Rydberg blockade on a king's graph with vacancies (20 atoms), at detuning Δ = 0

20 atoms sit on a square grid of spacing 1 (dots are empty):
  1  2  .  3  4
  5  6  7  8  9
 10 11 12 13 14
 15 16 17  . 18
  .  . 19  . 20
A radius of 1.6 blockades 48 pairs. No such pair may be doubly excited. In units of half the Rabi frequency, H = −Σ σˣᵢ − Δk on the allowed configurations, where k counts excited atoms and Δ = 0. Bound the lowest energy E₀.

Bounds, including those on Hψ/ψ, ⟨k⟩ and the cliques' levels, are rounded outwards (lower ones down, upper ones up). Widths come from the printed bounds.

Keeping the blockade only inside the cliques {1,2,5,6}, {3,4,8,9}, {7,12,13}, {10,11,15,16}, {14}, {17,19}, {18,20} enlarges the space, which can only lower the energy. Each clique is then a superatom whose drive grows as √size, with lowest level −√4 = −2, −√3 > −1.733, −√2 > −1.415 and −√1 = −1, so E₀ ≥ −3×2 − 1.733 − 2×1.415 − 1 = −11.563.

Off-diagonal elements are ≤ 0, so E₀ ≥ min Hψ/ψ for any ψ > 0 (Barta). The N(k) configurations with k excitations leave at most F(k) atoms free to be excited. Take ψ = 0.58ᵏ. Then Hψ/ψ (last column) is lowest for an excited set that leaves the most free:
k | N | such a set | its free atoms | F | −k/0.58 − 0.58F ≥
0 | 1 | {} | {1…20} | 20 | −11.6
1 | 20 | {20} | {1…17,19} | 18 | −12.17
2 | 142 | {19,20} | {1…15} | 15 | −12.15
3 | 458 | {4,14,20} | {1,2,5,6,7,10,11,12,15,16,17,19} | 12 | −12.14
4 | 711 | {4,14,19,20} | {1,2,5,6,7,10,11,12,15} | 9 | −12.12
5 | 513 | {4,14,15,19,20} | {1,2,5,6,7,12} | 6 | −12.11
6 | 158 | {3,12,14,15,19,20} | {1,2,5} | 3 | −12.09
7 | 16 | {1,3,10,12,14,19,20} | {} | 0 | −12.07
So this ψ gives E₀ ≥ −12.17. From above, ψ = 0.55ᵏ weights the rows by N×0.3025ᵏ ≈ 1, 6.05, 13.0, 12.7, 5.95, 1.30, 0.121, 0.00371. The unrounded weights give ⟨k⟩ ≥ 2.522, so E₀ ≤ −(2/0.55)⟨k⟩ ≤ −9.17.

Now let ψ be any function of k. Barta gives E₀ ≥ −12.12 if every ratio r(k) = ψ(k+1)/ψ(k) has F(k)r(k) ≤ 12.12 − k/r(k−1). Rounding each down:
  r(0) = 12.12/20 → 0.606
  r(1) = (12.12 − 1/0.606)/18 → 0.58165
  r(2) = (12.12 − 2/0.58165)/15 → 0.57876
  r(3) = (12.12 − 3/0.57876)/12 → 0.57804
  r(4) = (12.12 − 4/0.57804)/9 → 0.57778
  r(5) = (12.12 − 5/0.57778)/6 → 0.57769
  r(6) = (12.12 − 6/0.57769)/3 → 0.57793
and finally 12.12 − 7/0.57793 ≈ 0.0078 ≥ 0. This is a tridiagonal eigenproblem with squared off-diagonals (k+1)F(k) = 20, 36, 45, 48, 45, 36, 21. Rayleigh's upper bound replaces F(k) by its mean (k+1)N(k+1)/N(k), giving 20, 2²×142/20 ≈ 28.4, 3²×458/142 ≈ 29.0, 4²×711/458 ≈ 24.8, 5²×513/711 ≈ 18.0, 6²×158/513 ≈ 11.1, 7²×16/158 ≈ 4.96.

Barta's and Rayleigh's bounds, each optimized separately, with parameters counted after symmetry and widths relative to the 9.5751 that driving provably gains:
  ψ(k), from the two tridiagonal eigenvalues (7 parameters): [−12.1199, −9.2045], 30%
  a factor per excited atom (20 parameters, 0.2 s): [−10.9229, −9.5425], 14%
  × a function of k (26 parameters, 0.2 s): [−10.4802, −9.5492], 9.7%
  × a factor per free atom (41 parameters, 0.9 s): [−9.7617, −9.5730], 2.0%
  × pair factors at distance 2 in the blockade graph (94 parameters, 5 s): [−9.6655, −9.5739], 0.96%
  eigenvector (all 2019 configurations): [−9.5752, −9.5751]

Elsewhere ψ(k) gives [−4.44, −3.93] at Δ = −4, [−21.00, −16.80] at Δ = 2 and [−141.05, −140.24] at Δ = 20. For large Δ the ends approach −7Δ − 21/Δ and −7Δ − 4.96/Δ.